A sum of squares for free fermions on a square pyramid

The c are fermion operators, and n = c†c. There are N particles. Enclose the lowest eigenvalue E₀ of
  (a) H = −(c†₁c₂ + c†₁c₄ + c†₁c₅ + c†₂c₃ + c†₂c₅ + c†₃c₄ + c†₃c₅ + c†₄c₅ + h.c.); N = 2
  (b) H = −(c†₁c₂ + c†₁c₄ − 2c†₁c₅ + c†₂c₃ − 2c†₂c₅ + c†₃c₄ − 2c†₃c₅ − 2c†₄c₅ + h.c.); N = 3
  (c) H = n₅ + (c†₁c₂ + c†₁c₄ − c†₁c₅ + c†₂c₃ − c†₂c₅ + c†₃c₄ − c†₃c₅ − c†₄c₅ + h.c.); N = 2

Bounds are rounded outwards (lower ones down, upper ones up). Unless stated otherwise, percentages come from the rounded numbers as printed.

(a) The aim is to write the energy as a constant plus squares A†A, whose means cannot be negative. H is unchanged by complex conjugation and the site permutations (1 2 3 4) and (1 3). Average the ground state over the group that these generate, and write ≃ between operators that then have equal means. Then H ≃ −8c†₁c₂ − 8c†₁c₅. Take
  A₁ = 8c₁ − 3c₂ + 8c₃ − 3c₄ − 7c₅
    A₁†A₁ = 64n₁ + 9n₂ + 64n₃ + 9n₄ + 49n₅ − (24c†₁c₂ − 64c†₁c₃ + 24c†₁c₄ + 56c†₁c₅ + 24c†₂c₃ − 9c†₂c₄ − 21c†₂c₅ + 24c†₃c₄ + 56c†₃c₅ − 21c†₄c₅ + h.c.) ≃ 146n₁ + 49n₅ − 192c†₁c₂ + 146c†₁c₃ − 140c†₁c₅
  A₂ = 4c†₁ + 4c†₂ + 5c†₃ + 4c†₄ + 5c†₅
    A₂†A₂ = 98 − 16n₁ − 16n₂ − 25n₃ − 16n₄ − 25n₅ − (16c†₁c₂ + 20c†₁c₃ + 16c†₁c₄ + 20c†₁c₅ + 20c†₂c₃ + 16c†₂c₄ + 20c†₂c₅ + 20c†₃c₄ + 25c†₃c₅ + 20c†₄c₅ + h.c.) ≃ 98 − 73n₁ − 25n₅ − 144c†₁c₂ − 72c†₁c₃ − 170c†₁c₅
Let W = A₁†A₁ + 2A₂†A₂, and compare it with the energy term by term:
operator | coefficient in W | in 60H
c†₁c₂ | −192 + 2·(−144) = −480 | −480
c†₁c₅ | −140 + 2·(−170) = −480 | −480
n₁ | 146 + 2·(−73) = 0 | 0
c†₁c₃ | 146 + 2·(−72) = 2 | 0
n₅ | 49 + 2·(−25) = −1 | 0
1 | 2·98 = 196 | 0
So 60H ≃ W − 196 + n₅ − 2c†₁c₃. As ⟨W⟩ ≥ 0 and products of n's have means in [0, 1] and the other terms in [−½, ½], E₀ ≥ (−196 − 1)/60 = −197/60 ≥ −3.2834.

For an upper bound, take the state (unnormalized; a ket lists its sites' occupations, and its own creation operators stand in the order of those sites):
  3|11000⟩ + 6|10100⟩ + 3|10010⟩ + 4|10001⟩ + 3|01100⟩ − 3|00110⟩ − 4|00101⟩ on sites 1, 2, 3, 4 and 5, with ⟨c†₁c₂⟩ = ⟨c†₁c₄⟩ = ⟨c†₂c₃⟩ = ⟨c†₃c₄⟩ = 9/52, ⟨c†₁c₅⟩ = ⟨c†₂c₅⟩ = ⟨c†₃c₅⟩ = ⟨c†₄c₅⟩ = 3/13
This gives −8·(9/52) − 8·(3/13) = −42/13 from the hopping. So ⟨H⟩ = −42/13 ≤ −3.2307.

Hence −3.2834 ≤ E₀ ≤ −3.2307, a gap of 1.6% of the energy that the trial state gains by hopping (3.231). Numerically (uncertified) E₀ ≈ −3.2361, so the lower bound has 90% of the slack. Of the unrounded lower bound's slack in the ground state, in shares rounded to add up, the squares in turn hold 12%, 38%, and the leftover terms 50%.

(b) Average as before. Then H ≃ −8c†₁c₂ + 16c†₁c₅. Take
  A₁ = c₁ + c₃ + c₅
    A₁†A₁ = n₁ + n₃ + n₅ + (c†₁c₃ + c†₁c₅ + c†₃c₅ + h.c.) ≃ 2n₁ + n₅ + 2c†₁c₃ + 4c†₁c₅
  A₂ = 4c†₂ + 5c†₃ + 2c†₄ − 4c†₅
    A₂†A₂ = 61 − 16n₂ − 25n₃ − 4n₄ − 16n₅ − (20c†₂c₃ + 8c†₂c₄ − 16c†₂c₅ + 10c†₃c₄ − 20c†₃c₅ − 8c†₄c₅ + h.c.) ≃ 61 − 45n₁ − 16n₅ − 60c†₁c₂ − 16c†₁c₃ + 88c†₁c₅
  (Σn − 3) ≃ −3 + 4n₁ + n₅, whose mean is 0
Let W = 32A₁†A₁ + 4A₂†A₂ + 29(Σn − 3):
operator | in W | in 30H
c†₁c₂ | 4·(−60) = −240 | −240
c†₁c₅ | 32·4 + 4·88 = 480 | 480
n₁ | 32·2 + 4·(−45) + 29·4 = 0 | 0
c†₁c₃ | 32·2 + 4·(−16) = 0 | 0
n₅ | 32 + 4·(−16) + 29 = −3 | 0
1 | 4·61 + 29·(−3) = 157 | 0
So 30H ≃ W − 157 + 3n₅. Thus E₀ ≥ −157/30 ≥ −5.2334.

For an upper bound, take the state:
  4|11100⟩ + 4|11010⟩ − 3|11001⟩ + 4|10110⟩ + 3|10011⟩ + 4|01110⟩ − 3|01101⟩ − 3|00111⟩ on sites 1, 2, 3, 4 and 5, with ⟨c†₁c₂⟩ = ⟨c†₁c₄⟩ = ⟨c†₂c₃⟩ = ⟨c†₃c₄⟩ = 4/25, ⟨c†₁c₅⟩ = ⟨c†₂c₅⟩ = ⟨c†₃c₅⟩ = ⟨c†₄c₅⟩ = −6/25
This gives −8·(4/25) + 16·(−6/25) = −128/25 from the hopping. So ⟨H⟩ = −5.12.

Hence −5.2334 ≤ E₀ ≤ −5.12, a gap of 2.2% of the energy that the trial state gains by hopping (5.12). Numerically E₀ ≈ −5.1231, so the lower bound has 97% of the slack. The squares hold 29%, 37%, and the leftover terms 34%.

(c) Average as before. Then H ≃ n₅ + 8c†₁c₂ − 8c†₁c₅. Take
  A₁ = 7c₁ + 9c₂ + 3c₃ + c₄ − 8c₅
    A₁†A₁ = 49n₁ + 81n₂ + 9n₃ + n₄ + 64n₅ + (63c†₁c₂ + 21c†₁c₃ + 7c†₁c₄ − 56c†₁c₅ + 27c†₂c₃ + 9c†₂c₄ − 72c†₂c₅ + 3c†₃c₄ − 24c†₃c₅ − 8c†₄c₅ + h.c.) ≃ 140n₁ + 64n₅ + 200c†₁c₂ + 60c†₁c₃ − 320c†₁c₅
  A₂ = c†₁ − c†₂ + c†₃ − c†₄
    A₂†A₂ = 4 − n₁ − n₂ − n₃ − n₄ + (c†₁c₂ − c†₁c₃ + c†₁c₄ + c†₂c₃ − c†₂c₄ + c†₃c₄ + h.c.) ≃ 4 − 4n₁ + 8c†₁c₂ − 4c†₁c₃
  (Σn − 2) ≃ −2 + 4n₁ + n₅, whose mean is 0
Let W = A₁†A₁ + 15A₂†A₂ − 20(Σn − 2):
operator | in W | in 40H
c†₁c₂ | 200 + 15·8 = 320 | 320
c†₁c₅ | −320 | −320
n₅ | 64 − 20 = 44 | 40
n₁ | 140 + 15·(−4) − 20·4 = 0 | 0
c†₁c₃ | 60 + 15·(−4) = 0 | 0
1 | 15·4 − 20·(−2) = 100 | 0
So 40H ≃ W − 100 − 4n₅. Thus E₀ ≥ (−100 − 4)/40 = −13/5 = −2.6.

For an upper bound, take the state:
  3|11000⟩ + 3|10010⟩ + 4|10001⟩ − 3|01100⟩ − 4|01001⟩ + 3|00110⟩ + 4|00101⟩ − 4|00011⟩ on sites 1, 2, 3, 4 and 5, with ⟨c†₁c₂⟩ = ⟨c†₁c₄⟩ = ⟨c†₂c₃⟩ = ⟨c†₃c₄⟩ = −4/25, ⟨c†₁c₅⟩ = ⟨c†₂c₅⟩ = ⟨c†₃c₅⟩ = ⟨c†₄c₅⟩ = 6/25, ⟨n₅⟩ = 16/25
This gives 8·(−4/25) − 8·(6/25) = −16/5 from the hopping and 16/25 from the site terms. So ⟨H⟩ = −2.56.

Hence −2.6 ≤ E₀ ≤ −2.56, a gap of 1.3% of the energy that the trial state gains by hopping (3.2). Numerically E₀ ≈ −2.5616, so the lower bound has 96% of the slack. The squares hold 1%, 0%, and the leftover terms 99%.